An electron in an island with two mirror planes and 13 facets

In nm, the crystal is cut out by z ≥ 0, x ≤ 3, y ≤ 3, x + y ≤ 5, x + z ≤ 5 and y + 2z ≤ 10, with their images under sign changes of x and y. Bound the lowest eigenvalue λ of the continuum −∇² with hard walls, and the confinement energy 38.1λ/m meV for an effective mass of m = 0.2 electron masses.

Bounds are rounded outwards (lower ones down, upper ones up). Gaps, percentages and energies in meV come from the printed bounds.

facet | copies | corners | area | distance from (0, 0, 2) | copies×area/distance
z = 0 | 1 | (−3, −2, 0), (−2, −3, 0), (2, −3, 0), (3, −2, 0), (3, 2, 0), (2, 3, 0), (−2, 3, 0), (−3, 2, 0) | 34 | 2 | 17
x = 3 | 2 | (3, −2, 0), (3, 2, 0), (3, 2, 2), (3, −2, 2) | 8 | 3 | 16/3
y = 3 | 2 | (−2, 3, 0), (−2, 3, 3), (−3/2, 3, 7/2), (3/2, 3, 7/2), (2, 3, 3), (2, 3, 0) | 55/4 | 3 | 55/6
x + y = 5 | 4 | (3, 2, 0), (2, 3, 0), (2, 3, 3), (3, 2, 2) | 5√2/2 | 5√2/2 | 4
x + z = 5 | 2 | (2, −3, 3), (3, −2, 2), (3, 2, 2), (2, 3, 3), (3/2, 3, 7/2), (0, 0, 5), (3/2, −3, 7/2) | 25√2/2 | 3√2/2 | 50/3
y + 2z = 10 | 2 | (0, 0, 5), (3/2, 3, 7/2), (−3/2, 3, 7/2) | 9√5/4 | 6√5/5 | 15/4

The volume is 68/3 + 16 + 55/2 + 50/3 + 25 + 9 = 701/6, and a ball of that volume has a lower level (Faber–Krahn), so λ ≥ 1.073. A trial state that is constant on scaled copies of the surface gives λ ≤ π²Σ(area/distance)/(3×volume) ≈ π²×55.917/(3×116.83), at most 1.575.

The section at height z has the area S = 34 for 0 ≤ z ≤ 2, 42 − 2z² for 2 ≤ z ≤ 3, 60 − 12z for 3 ≤ z ≤ 7/2 and 200 − 80z + 8z² for 7/2 ≤ z ≤ 5. By Faber–Krahn in the plane it costs at least V = (2.4048255…)²π/S, so the lowest level of −f″ + Vf is a lower bound. With each slab's least V, integrate −f″ + Vf = 1.09f downwards from f(5) = 0:

down to z | largest S | V ≥ | −f′/f
4.75 | 0.5000 | 36.3 | 6.58
4.5 | 2.000 | 9.08 | 3.43
4.25 | 4.500 | 4.03 | 2.28
4 | 8.000 | 2.27 | 1.65
3.75 | 12.50 | 1.45 | 1.23
3.5 | 18.00 | 1.00 | 0.926
3.25 | 21.00 | 0.865 | 0.705
3 | 24.00 | 0.757 | 0.528
2.75 | 26.875 | 0.676 | 0.374
2.5 | 29.50 | 0.615 | 0.232
2.25 | 31.88 | 0.569 | 0.095
2 | 34.00 | 0.534 | −0.045
1.75 | 34.00 | 0.534 | −0.188
1.5 | 34.00 | 0.534 | −0.345
1.25 | 34.00 | 0.534 | −0.532
1 | 34.00 | 0.534 | −0.777
0.75 | 34.00 | 0.534 | −1.14
0.5 | 34.00 | 0.534 | −1.80
0.25 | 34.00 | 0.534 | −3.58
0 | 34.00 | 0.534 | −39

With no node, λ ≥ 1.09. Among states even under x → −x and y → −y, Liu's Crouzeix–Raviart bound (11379 faces) puts the first two levels above 1.18 and 2.49. Given the second, Lehmann–Goerisch turns each Ritz upper bound into a lower one, here with polynomials on 81 tetrahedra:

degree | functions | lower | upper | gap/upper | time
2 | 99 | 1.259 | 1.326 | 5.1% | 10 ms
3 | 342 | 1.2919 | 1.2933 | 0.11% | 30 ms
4 | 822 | 1.29251 | 1.29274 | 0.018% | 80 ms
6 | 2817 | 1.292625 | 1.292650 | 0.0019% | 0.5 s

With 1.292625 ≤ λ ≤ 1.292650, the energy is 246.245 to 246.250 meV, of which Faber–Krahn proves 83% and the slices 84%. The lowest level that is odd under x → −x lies in [2.4029, 2.4042], by the same method, so it is 211.50 to 211.76 meV higher. The lowest level that is odd under y → −y lies in [2.14091, 2.14185], by the same method, so it is 161.59 to 161.78 meV higher.